The Ising ferromagnet in a field on a three-dimensional net with coordination 3, 4 and 5, from its Lee–Yang zeros

The infinite net has sites A, B, C and D in each cell (r₁,r₂,r₃). The bonds are A–B, A–B(0,1,0), A–D(0,0,−1), B–C, B–C(0,−1,0), C–D, C–D(1,0,0), C–D(0,−1,0) and their translates, where a bare letter means cell 0. Relative to all spins up, each bond of unlike spins has weight u = e^(−2βJ) = 1/2, and each down spin z = e^(−2βh) = 1/2. Bound p = lim (ln Z)/N per site.

Bounds, including that on the zeros' angle, are rounded outwards (lower ones down, upper ones up). Gaps come from the printed numbers.

By Lee and Yang all zeros lie at z = e^(iθ), so p is the mean of g(x) = ½ ln(1/4 + (1/2)x) over x = 2 − 2cos θ in [0, 4], and g's derivatives alternate in sign. The cluster expansion p = Σ bₖzᵏ gives cₖ = ⟨cos kθ⟩ = −k bₖ, and then ⟨x⟩ = 2 − 2c₁, ⟨x²⟩ = 6 − 8c₁ + 2c₂, and so on.

A cell has one site of coordination 3, two sites of coordination 4 and one site of coordination 5, eight bonds, no triangles and two four-rings. Expanding the density of down spins on Weitz's tree of self-avoiding walks gives, per cell of four sites:
4b₁ = u³ + 2u⁴ + u⁵, so c₁ = −9/128
4b₂ = 3u⁵ − (1/2)u⁶ + 2u⁷ − u⁸ − 5u⁹ − (1/2)u¹⁰, so c₂ = −179/4096
4b₃ = u⁶ + 3u⁷ + 2u⁸ + (4/3)u⁹ − 6u¹⁰ − 19u¹¹ − (16/3)u¹² + 15u¹³ + 9u¹⁴ + (1/3)u¹⁵, so c₃ ≈ −0.02657
4b₄ = 5u⁸ + u⁹ + (35/2)u¹⁰ − (289/4)u¹² − 38u¹³ + 13u¹⁴ + 74u¹⁵ + (205/2)u¹⁶ − 23u¹⁷ − (133/2)u¹⁸ − 14u¹⁹ − (1/4)u²⁰, so c₄ ≈ −0.02046
4b₅ = 3u⁹ + 10u¹⁰ + 20u¹¹ + 41u¹² − 71u¹³ − 292u¹⁴ − (534/5)u¹⁵ + 308u¹⁶ + 436u¹⁷ + 370u¹⁸ − 205u¹⁹ − (3783/5)u²⁰ − 272u²¹ + 300u²² + 196u²³ + 20u²⁴ + (1/5)u²⁵, so c₅ ≈ −0.01743
4b₆ = u¹⁰ + 23u¹¹ + (29/2)u¹² + 111u¹³ + (37/2)u¹⁴ − 615u¹⁵ − 669u¹⁶ − 184u¹⁷ + (4516/3)u¹⁸ + 3353u¹⁹ + 483u²⁰ − (10669/3)u²¹ − (8405/2)u²² − 1571u²³ + (10832/3)u²⁴ + 4045u²⁵ − (597/2)u²⁶ − (4736/3)u²⁷ − (927/2)u²⁸ − 27u²⁹ − (1/6)u³⁰, so c₆ ≈ −0.01512
The next cₖ are about −0.0131, −0.0116, −0.0105, −0.00950, −0.00872.

For k = 0, 1, …, the moments mₖ = ⟨xᵏ⟩ begin 1, 137/64, 13261/2048, 1418075/65536, then about 75.8120, 273.060. The means of (4 − x)xᵏ begin 119/64, 4275/2048, 279333/65536, then about 10.7404, 30.1877. These means, and the rules and series below, use the unrounded cₖ.

A Gauss, Radau or Lobatto rule replaces the spectrum by a few weighted nodes with the same moments up to order K, fixing none, one or both ends of x's range as nodes. The others are the roots of a polynomial that is orthogonal under the weight which vanishes at those ends. The rule integrates a Hermite interpolant of g, whose remainder has one sign, so rules with a node at 0 give lower bounds and the others upper bounds.
K = 1: Lobatto gives (119/256) g(0) + (137/256) g(4) ≈ −0.3222 + 0.2170, so p ≥ −0.106.
   Gauss gives g(137/64), so p ≤ 0.139.
K = 2: Radau gives 0.2923 g(0) + 0.7077 g(3.025) ≈ −0.2026 + 0.2005, so p ≥ −0.003.
   Radau gives 0.64621 g(1.1226) + 0.3538 g(4) ≈ −0.0676 + 0.1435, so p ≤ 0.076.
K = 3: Lobatto gives 0.2093 g(0) + 0.5221 g(2.042) + 0.2686 g(4) ≈ −0.1451 + 0.0626 + 0.1089, so p ≥ 0.026.
   Gauss, from the roots of 3969536x² − 16310288x + 9211077, gives 0.4687 g(0.6759) + 0.5313 g(3.433) ≈ −0.124 + 0.180, so p ≤ 0.056.
K = 4: Radau, from the roots of x² − 5.049x + 5.164, gives 0.1610 g(0) + 0.4093 g(1.425) + 0.4297 g(3.624) ≈ −0.1116 − 0.0078 + 0.1555, so p ≥ 0.036.
   Radau, from the roots of x² − 3.104x + 1.192, gives 0.3637 g(0.4490) + 0.4221 g(2.655) + 0.2142 g(4) ≈ −0.1356 + 0.0962 + 0.0869, so p ≤ 0.048.

Gaps are relative to the last row's midpoint, p ≈ 0.0422, and K = 9 is skipped.
K | p ≥ | p ≤ | gap/p
5 | 0.0397 | 0.0445 | 11%
6 | 0.0411 | 0.0432 | 5.0%
7 | 0.04175 | 0.04264 | 2.1%
8 | 0.04201 | 0.04241 | 0.95%
10 | 0.042177 | 0.042257 | 0.19%
11 | 0.042199 | 0.042236 | 0.088%
These rules and 11 exact moments took 9 s. Up to K = 2 the lower rules don't beat the trivial p ≥ 0. The cluster expansion begins 9/256 + 179/32768 + 1161/1048576 + 85799/268435456 ≈ 0.04205. Over a range of z, until the bounds grow wide, K = 8 gives:
z | p ≥ | p ≤
1/10 | 0.007259 | 0.007260
1/4 | 0.019105 | 0.019107
1/2 | 0.04201 | 0.04241
3/4 | 0.064 | 0.079

The magnetization is M = ⟨(3/4)/(1/4 + (1/2)x)⟩. That function's derivatives have the opposite signs, so the K = 11 rules swap sides and give 0.89629 ≤ M ≤ 0.89716. The lowest node of the upper rule for p, x = 0.0861, proves that zeros come within 0.295 radians of z = 1.